From DQ towards DQG, one inequality at a time: quintet VH, (6e, 7o)

The bond length is set to 1.70 Å. H is the Coulomb Hamiltonian of 6 electrons in the 7 natural orbitals of a ⁵A₂ CASSCF/cc-pVDZ solution, with 9 inner orbitals (5 a₁, 2 b₁, 2 b₂) kept full. This finite model is defined by its integrals in double precision, and its lower bounds say nothing about the continuum.

Orbitals (C2v labels; main atomic weights; outer means beyond the valence shells):
1 (a₁): σ; H 1s 77%, V 4s 12%
2 (a₁): V 4sσ
3 (a₁): V 3dδ
4 (b₁), 5 (b₂): V 3dπ
6 (a₁): partly outer σ
7 (a₂): V 3dδ

The determinant Φ with occupations |2111100⟩ and unpaired spins up lies at −943.4507 hartree. E is H's lowest quintet eigenvalue, in millihartree (mEh) from there, and −E will be called the correlation energy. Starting from the DQ lower bound, how much does each short violated inequality of type G buy?

Energy bounds are rounded outwards (lower ones down, upper ones up). The gaps and percentages that follow come from the printed numbers.

⟨H⟩ is linear in the one- and two-electron density matrices (the moments), so its minimum under conditions that every state obeys is a lower bound, here certified in interval arithmetic. The minimizing moments are called the optimum. With annihilators a, occupations n = a†a and their total N, ⟨B†B⟩ ≥ 0 for any linear combination B of monomials aa (D), a†a† (Q) or a†a (G). With S_z = S = 2, the sum rules are ⟨X(N↑ − 5)⟩ = ⟨X(N↓ − 1)⟩ = ⟨XS₊⟩ = 0 for X = 1 or a†a.

Full CI (35 ⁵A₂ functions) gives a state Ψ with the leading weights |2111100⟩ 0.988, |0111120⟩ 0.0086, |0211110⟩ 0.0017, |1011120⟩ 0.00085, |1111110⟩ 0.00083 and occupations 1.977, 1.001, 1.000, 1.000, 1.000, 0.021, 0.001. Ψ proves E ≤ −14.3820 and is numerically exact, so a lower bound's gap to that is its own slack. DQ gives E ≥ −18.24, a gap of 27% of the correlation energy, and DQG gives E ≥ −14.3826 (0.0042%, in 0.3 s). Each step below finds a few monomials that expose a violation in the last optimum, imposes the condition on all their combinations (a small block of its matrix), and minimizes again. Progress is given as a share of the way from DQ to DQG. Moments are uncertified, and those of the DQ optimum include the occupations 1.903, 0.998, 1.000, 1.000, 1.000, 0.032, 0.067.

Step 1. The optimum violates G on orbitals 1 [σ] and 3 [V 3dδ]. For B = a†₁↑a₃↓, B†B = (1−n₁↑)n₃↓ = n₃↓ − n₁↑n₃↓ has the rounded mean 0.000 in Ψ, but −0.038 in that optimum. Then E ≥ −17.69, up by 0.55, and 14% of the way.

Step 2. The optimum violates G on orbitals 2 [V 4sσ] and 3 [V 3dδ]. For B = a†₂↑a₃↓, B†B = (1−n₂↑)n₃↓ = n₃↓ − n₂↑n₃↓ has the rounded mean 0.000 in Ψ, but −0.023 in that optimum. Then E ≥ −17.08, up by 0.61, and 30% of the way.

Step 3. The optimum violates G on orbitals 2 [V 4sσ] and 5 [V 3dπ]. For B = a†₅↑a₂↓, B†B = n₂↓(1−n₅↑) = n₂↓ − n₂↓n₅↑ has the rounded mean 0.000 in Ψ, but −0.019 in that optimum. Then E ≥ −16.98, up by 0.10, and 33% of the way.

Step 4. The optimum violates G on orbitals 2 [V 4sσ] and 4 [V 3dπ]. For B = a†₄↑a₂↓, B†B = n₂↓(1−n₄↑) = n₂↓ − n₂↓n₄↑ has the rounded mean 0.000 in Ψ, but −0.026 in that optimum. Then E ≥ −16.58, up by 0.40, and 43% of the way.

Step 5. The optimum violates G on orbitals 2 [V 4sσ] and 3 [V 3dδ]. For B = a†₃↑a₂↓, B†B = n₂↓(1−n₃↑) = n₂↓ − n₂↓n₃↑ has the rounded mean 0.000 in Ψ, but −0.016 in that optimum. Then E ≥ −16.15, up by 0.43, and 54% of the way.

Step 6. The optimum violates G on orbitals 3 [V 3dδ] and 6 [partly outer σ]. For B = a†₃↑a₆↓, B†B = (1−n₃↑)n₆↓ = n₆↓ − n₃↑n₆↓ has the rounded mean 0.000 in Ψ, but −0.006 in that optimum. Then E ≥ −16.07, up by 0.08, and 56% of the way.

Step 7. The optimum violates G on orbitals 1 [σ] and 3 [V 3dδ]. For B = a†₃↑a₁↓, B†B = n₁↓(1−n₃↑) = n₁↓ − n₁↓n₃↑ has the rounded mean 0.000 in Ψ, but −0.005 in that optimum. Then E ≥ −15.95, up by 0.12, and 59% of the way.

Step 8. The optimum violates G on orbital 6 [partly outer σ]. For B = a†₆↑a₆↓, B†B = (1−n₆↑)n₆↓ = n₆↓ − n₆↑n₆↓ has the rounded mean 0.000 in Ψ, but −0.004 in that optimum. Then E ≥ −15.11, up by 0.84, and 81% of the way.

Step 9. The optimum violates G on orbitals 5 [V 3dπ] and 7 [V 3dδ]. For B = a†₇↑a₅↓, B†B = n₅↓(1−n₇↑) = n₅↓ − n₅↓n₇↑ has the rounded mean 0.000 in Ψ, but −0.002 in that optimum. Then E ≥ −15.08, up by 0.03, and 82% of the way.

Step 10. The optimum violates G on orbitals 4 [V 3dπ] and 7 [V 3dδ]. For B = a†₇↑a₄↓, B†B = n₄↓(1−n₇↑) = n₄↓ − n₄↓n₇↑ has the rounded mean 0.000 in Ψ, but −0.004 in that optimum. Then E ≥ −14.91, up by 0.17, and 86% of the way.

Some later steps, taken in the same way:
step | type | the block's lowest eigenvalue | E ≥ | of the way | gap over −E
15 | G | −0.0011 | −14.79 | 89% | 2.8%
20 | G | −0.00068 | −14.64 | 93% | 1.8%
30 | G | −0.00026 | −14.54 | 96% | 1.1%
40 | G | −0.00019 | −14.49 | 97% | 0.75%

At step 10, withdrawing the block of step 1, 2, 3, 4, 5, 6, 7, 8, 9 or 10 would cost 0.01, under 0.01, 0.30, 0.30, 0.80, 0.17, 0.18, 0.74, 0.17 or 0.17 mEh. After step 40, the whole matrix still has an eigenvalue of −0.00050 in G.